Finite-size gap criteria for a spin-2 chain with a deformed double valence bond

On an infinite chain with the spin-2 states |2⟩, |1⟩, |0⟩, |−1⟩, |−2⟩, Ω has amplitudes ⋯A(s₁)A(s₂)⋯, where
A(2) = [[0,0,3], [0,0,0], [0,0,0]]
A(1) = [[0,1,0], [0,0,−1], [0,0,0]]
A(0) = [[1,0,0], [0,−1,0], [0,0,1]]
A(−1) = [[0,0,0], [−1,0,0], [0,1,0]]
A(−2) = [[0,0,0], [0,0,0], [1,0,0]]
In H = Σhᵢ, each h projects 2 adjacent sites on the kernel of their density matrix in Ω. Bound the bulk gap Δ.

All bounds are rounded outwards (lower ones down, upper ones up). The percentage width comes from the printed bounds, as does the percentage after “at least”, which is rounded down.

The entries of A(s₁)A(s₂) give the 2-site states that occur in Ω:
(1,1): 3|2,−2⟩ − |1,−1⟩ + |0,0⟩
(1,2): 3|2,−1⟩ − |1,0⟩ + |0,1⟩
(1,3): 3|2,0⟩ − |1,1⟩ + 3|0,2⟩
(2,1): −|1,−2⟩ + |0,−1⟩ − |−1,0⟩
(2,2): −|1,−1⟩ + |0,0⟩ − |−1,1⟩
(2,3): −|1,0⟩ + |0,1⟩ − 3|−1,2⟩
(3,1): |0,−2⟩ − |−1,−1⟩ + |−2,0⟩
(3,2): |0,−1⟩ − |−1,0⟩ + |−2,1⟩
(3,3): |0,0⟩ − |−1,1⟩ + 3|−2,2⟩
They span 9 of 25 dimensions. Products of length 2 span all 3×3 matrices and 3 sites have exactly 9 zero-energy states. So on any longer stretch those differ only by their end indices, and Ω is the infinite chain's only one. The range of h is the orthogonal complement, spanned by these orthogonal vectors (squared norms in brackets):
φ₁ = |2,2⟩ (1); φ₂ = |2,1⟩ (1); φ₃ = |1,2⟩ (1); φ₄ = |−1,−2⟩ (1); φ₅ = |−2,−1⟩ (1); φ₆ = |−2,−2⟩ (1)
φ₇ = |2,0⟩ − |0,2⟩ (2); φ₈ = |2,0⟩ + 6|1,1⟩ + |0,2⟩ (38)
φ₉ = |1,0⟩ + |0,1⟩ (2); φ₁₀ = 2|2,−1⟩ + 3|1,0⟩ − 3|0,1⟩ − 2|−1,2⟩ (26)
φ₁₁ = |2,−2⟩ − 3|0,0⟩ − 3|−1,1⟩ (19); φ₁₂ = 9|2,−2⟩ + 57|1,−1⟩ + 30|0,0⟩ − 27|−1,1⟩ − 19|−2,2⟩ (5320)
φ₁₃ = |0,−1⟩ + |−1,0⟩ (2); φ₁₄ = 2|1,−2⟩ + |0,−1⟩ − |−1,0⟩ − 2|−2,1⟩ (10)
φ₁₅ = |0,−2⟩ + |−1,−1⟩ (2); φ₁₆ = |0,−2⟩ − |−1,−1⟩ − 2|−2,0⟩ (6)

H² is H plus anticommutators, and only those of overlapping terms can be negative. Projectors obey {h₁,h₂} ≥ −c(h₁ + h₂), where c² is the largest eigenvalue x < 1 of h₁h₂. Its distinct blocks with such an x above 0, with the inner products of the unnormalized vectors:
φ₁|0⟩, φ₂|1⟩, φ₇|2⟩, φ₈|2⟩ against |0⟩φ₁, |1⟩φ₃, |2⟩φ₇, |2⟩φ₈: [[0,0,1,1], [0,0,0,6], [−1,0,−1,1], [1,6,−1,1]]; (361x − 81)(x − 1)³ = 0; x = 81/361
φ₁|−1⟩, φ₂|0⟩, φ₃|0⟩, φ₇|1⟩, φ₈|1⟩, φ₉|2⟩, φ₁₀|2⟩ against |−1⟩φ₁, |0⟩φ₂, |0⟩φ₃, |1⟩φ₇, |1⟩φ₈, |2⟩φ₉, |2⟩φ₁₀: [[0,0,0,0,0,0,2], [0,0,0,0,0,1,3], [0,0,0,1,1,0,0], [0,−1,0,0,0,1,−3], [0,1,0,0,36,1,−3], [0,0,1,−1,1,0,0], [−2,0,−3,−3,3,0,−4]]; (x − 1)⁴(61009x³ − 52742x² + 4045x − 81) = 0; x = 0.782
On the 15 states connected to |2,2,−2⟩ h₁ and h₂ have ranks 9 and 9; x = 0.645
On the 18 states connected to |2,1,−2⟩ h₁ and h₂ have ranks 10 and 10; x = 0.503
On the 19 states connected to |2,0,−2⟩ h₁ and h₂ have ranks 10 and 10; x = 0.531
On the 18 states connected to |2,−1,−2⟩ h₁ and h₂ have ranks 10 and 10; x = 0.725
On the 15 states connected to |2,−2,−2⟩ h₁ and h₂ have ranks 9 and 9; x = 0.725
φ₄|0⟩, φ₅|0⟩, φ₆|1⟩, φ₁₃|−2⟩, φ₁₄|−2⟩, φ₁₅|−1⟩, φ₁₆|−1⟩ against |0⟩φ₄, |0⟩φ₅, |1⟩φ₆, |−2⟩φ₁₃, |−2⟩φ₁₄, |−1⟩φ₁₅, |−1⟩φ₁₆: [[0,0,0,0,0,0,−2], [0,0,0,1,−1,0,0], [0,0,0,0,−2,0,0], [1,0,0,0,0,1,1], [1,0,2,0,−4,−1,−1], [0,1,0,0,0,1,−1], [0,1,0,−2,−2,−1,1]]; (x − 1)⁴(225x³ − 166x² + 29x − 1) = 0; x = 0.496
φ₅|−1⟩, φ₆|0⟩, φ₁₅|−2⟩, φ₁₆|−2⟩ against |−1⟩φ₄, |0⟩φ₆, |−2⟩φ₁₅, |−2⟩φ₁₆: [[0,0,1,−1], [0,0,0,−2], [1,1,0,0], [−1,1,−2,−2]]; (9x − 1)(x − 1)³ = 0; x = 1/9
So c ≤ 0.885: H² ≥ (1 − 2c)H has coefficient −0.77 and fails.

Finite-size criteria. Let εₘ be the least nonzero level of m consecutive terms. Here ε₄ ≥ 0.0979, so for weights wⱼ the translates of (Σwⱼhⱼ)² sum to at least ε₄(Σwⱼ)²H/4, by Cauchy–Schwarz. That sum counts the products of terms n apart with weight qₙ = Σwⱼwⱼ₊ₙ. Compared with q₁H², it lacks only products of commuting terms, which are ≥ 0, and h² = h bounds its excess.
Knabe's flat weights: w = (1, 1, 1, 1), q = (4, 3, 2, 1), so 3H² + H ≥ (4²/4)·0.0979H, which is empty unless ε₄ > 1/4.
Gosset and Mozgunov's j(m + 1 − j): w = (2, 3, 3, 2), q = (26, 21, 12, 4), so 21H² + 5H ≥ (10²/4)·0.0979H, which is empty unless ε₄ > 1/5.

The transfer map E(X) = ΣA(s)XA(s)ᵀ is [[1,1,9], [1,1,1], [1,1,1]] on X₁₁,X₂₂,X₃₃, [[−1,−1], [−1,−1]] on X₁₂,X₂₃ (likewise transposed) and 1 on X₁₃ (likewise transposed). From (x + 2)²x³(x − 1)²(x² − 3x − 8) = 0 its top eigenvalue is λ = (3 + √41)/2, with left eigenvector L = diag(1, 1, 2.702) and right R = diag(1, 0.3702, 0.3702). The next in modulus is −2, so the correlation length is 1.17.

Upper bound. Superpose, with phases zˣ = e^(ikx), the states in which site x has B in place of A, where B(2) = 4e₁₂ + 2e₂₃, B(1) = 2e₁₁, B(0) = −e₂₁ + e₃₂, B(−1) = 2e₃₁, B(−2) = 0 in matrix units eᵢⱼ. A term of H feels only the copies with B under it, and each φ with N ≠ 0 contributes (from unrounded λ, L and R, here and below):
φ | N = ⟨φ|BA + zAB⟩ | tr(N†LNR)/‖φ‖²
φ₂ | −4e₁₃ | 5.922
φ₃ | (6+2z)e₁₃ | 14.81 + 8.884 cos k
φ₇ | (−4−z)e₁₂ + (5+2z)e₂₃ | 8.514 + 5.182 cos k
φ₈ | (8+7z)e₁₂ + (−1−2z)e₂₃ | 1.149 + 1.130 cos k
φ₉ | (2+z)e₁₁ + (−1−z)e₂₂ − e₃₃ | 3.370 + 2.370 cos k
φ₁₀ | (−2+3z)e₁₁ + (7+5z)e₂₂ + (−9−4z)e₃₃ | 5.284 + 3.304 cos k
φ₁₁ | (5+3z)e₂₁ + (−3−3z)e₃₂ | 2.737 + 2.526 cos k
φ₁₂ | (−12−30z)e₂₁ + (−84−46z)e₃₂ | 1.920 + 1.588 cos k
φ₁₃ | (1+z)e₃₁ | 2.702 + 2.702 cos k
φ₁₄ | (−3−z)e₃₁ | 2.702 + 1.621 cos k
The sum 49.11 + 29.31 cos k, over λ²tr(LR) = 52.39, is the energy per site: 0.3779 at k = π. Copies 0,1,2,3 sites apart overlap by 2.17, −0.469, 0.108, −0.0459, and the Fourier sum of all overlaps is the squared norm per site, 3.486. So Δ ≤ 0.109. The single mode Σₓe^(ikx)(Oₓ − ⟨O⟩)Ω with O = Sᶻ and k = π gives 0.213. Optimizing B on 1, 2, 3 sites (36, 180, 900 parameters, 7 s) gives Δ ≤ 0.107, 0.0878, 0.0862 at k = π.

The lower bounds from each length follow, but no length makes a finite-size criterion positive. A semidefinite program also finds a γ for which H² − γH splits into positive m-term pieces and positive distant products, so Δ ≥ γ.
m | largest matrix | εₘ ≥ | unknowns in the program | γ | seconds
2 | 19 | 0.1157 | 21 | fails (≈ −0.53) | 0.04
3 | 85 | 0.1135 | 768 | 0.0393 | 0.9
4 | 381 | 0.0979 | – | not run | 0.5

So 0.0393 ≤ Δ ≤ 0.0862, a width of 54% of the upper bound. The level ε₄ exceeds Δ by at least 13%.